Free energy of the spin-½ compass–Heisenberg model on the square lattice with axial second neighbours at T = 5

The infinite square lattice with axial second neighbours has a site at each integer (x,y). Sites that differ by (1,0) share a bond of type 1, that differ by (0,1) share a bond of type 2, and those that differ by (2,0) share a bond of type 3. Each site has Pauli matrices X, Y, Z, and H is the sum of 2 XᵢXⱼ − YᵢYⱼ − ZᵢZⱼ over bonds of type 1, −XᵢXⱼ + 2 YᵢYⱼ − ZᵢZⱼ over bonds of type 2 and −XᵢXⱼ − YᵢYⱼ + 2 ZᵢZⱼ over bonds of type 3. Bound f = −T ln tr e^(−H/T) per site.

Bounds are rounded outwards (lower ones down, upper ones up). Gaps and their scale Δ come from the printed numbers, and Δ is rounded up.

Cover the lattice with copies of a tile of N sites. The product of their Gibbs states gives Nf ≤ −T ln tr e^(−H_tile/T) + ⟨cut bonds⟩ (Gibbs–Bogoliubov). For a lower bound, put bonds related by H's symmetries in one class, and divide each coupling in the tile by the share of its class that the tiles keep. H is then the mean of that tiling's symmetric images, and as f is concave in H, Nf is at least the scaled tile's free energy.

The tile 1 = (0,0), 2 = (0,1), repeated by (1,0) and (0,2), has these levels.
even number of ↓: on ↑↑, ↓↓, [−1, −3; −3, −1] gives −4, 2
odd number of ↓: on ↑↓, ↓↑, [1, 1; 1, 1] gives 0, 2
The trace is e^(4/5) + 1 + 2e^(−2/5) ≈ 4.56618, and the cut bonds average zero, so f ≤ −3.7966. It lacks a class of bond, and so gives no lower bound.

The tile 1 = (−1,0), 2 = (0,0), 3 = (1,0), repeated by (3,0) and (0,1), has these levels.
even number of ↓: on ↑↑↑, ↑↓↓, ↓↑↓, ↓↓↑, [0, 3, 0, 3; 3, −2, 1, −2; 0, 1, 4, 1; 3, −2, 1, −2] gives −6.823, 0, 2.370, 4.453
odd number of ↓: on ↑↑↓, ↑↓↑, ↓↑↑, ↓↓↓, [−2, 1, −2, 3; 1, 4, 1, 0; −2, 1, −2, 3; 3, 0, 3, 0] gives −6.823, 0, 2.370, 4.453
With them unrounded, the trace is 2e^(1.3646) + 2 + 2e^(−0.474) + 2e^(−0.891) ≈ 11.894, so f ≤ −4.1267.

The tile 1 = (−2,0), 2 = (−1,0), 3 = (0,0), 4 = (1,0), repeated by (4,0) and (0,1), has these levels.
even number of ↓: the characteristic polynomial has the factor E⁴ − 108E² + 368E + 144, and the levels are −11.758, 1 − √37, −1 − √13, −0.354, −1 + √13, 4.597, 1 + √37, 7.516
odd number of ↓: −2 − 2√10, −6, 0 (×2), 2, 4 (×2), −2 + 2√10
With them unrounded, the trace is e^(2.35) + e^(1.66) + e^(6/5) + e^(1.02) + e^(0.92) + … ≈ 30.905, so f ≤ −4.2886.

These are the bounds from the most compact tiles found, with times that leave out that search.
N | bonds kept | f ≥ | f ≤ | time
2 | 1 of 6 | – | −3.7966 | <0.01 s
3 | 3 of 9 | – | −4.1267 | <0.01 s
4 | 5 of 12 | – | −4.2886 | <0.01 s
5 | 7 of 15 | – | −4.3772 | <0.01 s
6 | 9 of 18 | −7.0614 | −4.4236 | 0.01 s
7 | 11 of 21 | −6.8281 | −4.4648 | 0.02 s
8 | 14 of 24 | −6.5580 | −4.5815 | 0.04 s
9 | 16 of 27 | −6.5006 | −4.5918 | 0.1 s
10 | 19 of 30 | −6.3329 | −4.6688 | 0.5 s

Now order the sites by y, then x. Give each a shield, a few earlier sites, and let h be its bonds to earlier sites. By strong subadditivity, f is at least the mean over sites of ⟨h⟩ − T[S(site and shield) − S(shield)]. Each term alone is at least −T ln λmax(R), where R is e^(−h/T) traced over the site.
(0,0) has the earlier neighbours (−1,0), (−2,0), (0,−1), and R has eigenvalues 2.342 (×4), 3.465 (×4). Its shield then grows by (2,−1), (1,−1), (3,−1).
So −5 ln(3.465) gives f ≥ −6.22. The Markov entropy decomposition instead minimizes that mean over density matrices that agree wherever their images under H's symmetries overlap, with shields grown to k sites. Its gap to the best tiling's f ≤ −4.6688 is given relative to Δ = 2.08, the most that the best lower bound lets f lie below −T ln 2.
k | unknown averages | f ≥ | gap/Δ | time
3 | 36 | −5.9507 | 62% | 0.05 s
4 | 120 | −5.7709 | 53% | 0.1 s
5 | 291 | −5.5876 | 44% | 1 s
6 | 1593 | −5.5430 | 42% | 120 s

These are some uncertified averages in the density matrices that attain those bounds.
average | k = 3 | k = 4 | k = 6
⟨XX⟩ on (0,0), (1,0) | −0.469 | −0.481 | −0.454
⟨YY⟩ on (0,0), (1,0) | 0.408 | 0.379 | 0.353
⟨ZZ⟩ on (0,0), (1,0) | 0.131 | 0.142 | 0.134
⟨XX⟩ on (0,0), (0,1) | 0.437 | 0.433 | 0.351
⟨YY⟩ on (0,0), (0,1) | −0.467 | −0.428 | −0.405
⟨ZZ⟩ on (0,0), (0,1) | 0.297 | 0.269 | 0.239
⟨XX⟩ on (0,0), (2,0) | 0.422 | 0.412 | 0.417
⟨YY⟩ on (0,0), (2,0) | 0.424 | 0.367 | 0.373
⟨ZZ⟩ on (0,0), (2,0) | −0.336 | −0.310 | −0.299

For comparison, the high-temperature series −T ln 2 − 9T⁻¹ − 9T⁻² + (75/2)T⁻³ is no bound. It is set beside the bounds on f here.
T | k = 4 ≥ | tiles ≤ | series
20 | −14.419 | −14.159 | −14.331
10 | −8.078 | −7.538 | −7.884
5 | −5.771 | −4.668 | −5.326
5/2 | −5.586 | −3.795 | −4.373
5/4 | −5.884 | −3.638 | 5.374